Random isotopes in a harmonic checkerboard lattice: the zero-point energy

Atoms of mass 1 on the infinite checkerboard lattice (a square lattice with both diagonals in every second square) have one displacement x each. A site has 4 square bonds and 2 diagonal bonds. A bond costs ½K(x_i − x_j)², with K = 2 (square) and 1 (diagonal). Independently, with probability 1/5, each atom has its mass multiplied by 1/2.
Bound the quantum ground-state energy per atom, e, with ħ = 1.

Bounds and ranges, including those in percent, are rounded outwards (lower ends down, upper ends up). Gaps and other percentages come from the printed bounds.

Let ξ = 1 or 2 be the factor on an atom's inverse mass, so that ξ_k = ⟨ξᵏ⟩ = 1.2, 1.6, 2.4, 4, 7.2. With D the force-constant matrix in mass-weighted coordinates, e = ½ tr √D per atom. This is 1.528210 to 1.528239 if every ξ = 1, and 2.161215 to 2.161257 if every ξ = 2. It is jointly concave in the ξ's and, as a trace norm, jointly convex in their square roots. By Jensen's inequality, the uniform crystal with ξ = 1.2 gives e ≤ 1.67411, and that with ξ = 1.172 ≤ ⟨√ξ⟩² gives e ≥ 1.65442. The latter is also the energy of two pure domains, up to rounding, and in that form e ≥ 4/5 × 1.528210 + 1/5 × 2.161215 ≥ 1.65481.

At most μ₀ = 1 mode per atom can have ω > 0. The moments μ_k = tr Dᵏ per atom are sums over closed walks on the atoms. Staying has the weight 10/m, and stepping along a bond −K/m. Using one atom j times brings a factor ξ_j:
μ₁ = 10ξ₁ = 12
μ₂ = 100ξ₂ + 18ξ₁² = 185.92
μ₃ = 1000ξ₃ + 540ξ₁ξ₂ − 48ξ₁³ = 3353.856
μ₄ = 10000ξ₄ + 7200ξ₁ξ₃ + 3666ξ₂² − 1404ξ₁²ξ₂ + 160ξ₁⁴ = 67217.92
μ₅ = 100000ξ₅ + 90000ξ₁ξ₄ + 93300ξ₂ξ₃ − 11100ξ₁²ξ₃ − 11820ξ₁ξ₂² + 5120ξ₁³ξ₂ − 640ξ₁⁵ = 1448162.6112

Now 2e sums ω over the modes, and μ_k sums ω²ᵏ. By Hölder's inequality, e ≤ ½√(μ₀μ₁) ≤ 1.7321 and e ≥ ½√(μ₁³/μ₂) ≥ 1.5243. Polynomials that are nonnegative for ω ≥ 0 and have no odd power beyond ω, summed over the modes, do better:
(ω − 3)²(ω − 4)²(ω² + 14ω + 61) = ω⁶ − 62ω⁴ + 2245ω² − 8232ω + 8784 ≥ 0, so 16464e ≤ 8784μ₀ + 2245μ₁ − 62μ₂ + μ₃, or e ≤ 1.6734.
ω(ω − 3)²(ω − 5)²(79ω³ + 1264ω² + 7201ω + 15360) = 79ω⁸ − 5597ω⁶ + 145549ω⁴ − 2066175ω² + 3456000ω ≥ 0, so 6912000e ≥ 2066175μ₁ − 145549μ₂ + 5597μ₃ − 79μ₄, or e ≥ 1.6196.

Such polynomials with n double roots need the moments up to μ_2n, and the best roots are Gauss nodes. The moments are exact, from an expansion in the fluctuations of ξ with the listed number of terms.
n | μ_2n/μ_(2n−1) | terms | e ≥ | e ≤ | gap/upper bound | seconds from n − 1 to n
2 | 20.0 | 410 | 1.623 | 1.671 | 2.9% | 0.004
3 | 22.6 | 3234 | 1.6428 | 1.6603 | 1.1% | 0.01
4 | 23.9 | 23304 | 1.6490 | 1.6580 | 0.54% | 0.07
5 | 24.6 | 161452 | 1.6519 | 1.6568 | 0.30% | 0.6
6 | 25.1 | 1080670 | 1.65327 | 1.65631 | 0.18% | 4
The moments haven't caught up with the lower bound from uniform crystals, and 1.65481 ≤ e ≤ 1.65631.

The random mixture lies at most 0.091% above two pure domains. At other probabilities, with n = 5 or the domains for the lower bound:
probability | μ₁ | μ₂ | e ≥ | e ≤ | excess over domains
0.1 | 11 | 151.78 | 1.59151 (domains) | 1.59312 | at most 0.11%
0.25 | 12.5 | 203.125 | 1.68646 (domains) | 1.68855 | at most 0.13%
0.5 | 15 | 290.5 | 1.84471 (domains) | 1.84711 | at most 0.13%
0.75 | 17.5 | 380.125 | 2.00296 (domains) | 2.00496 | at most 0.10%
0.9 | 19 | 434.98 | 2.09791 (domains) | 2.09935 | at most 0.069%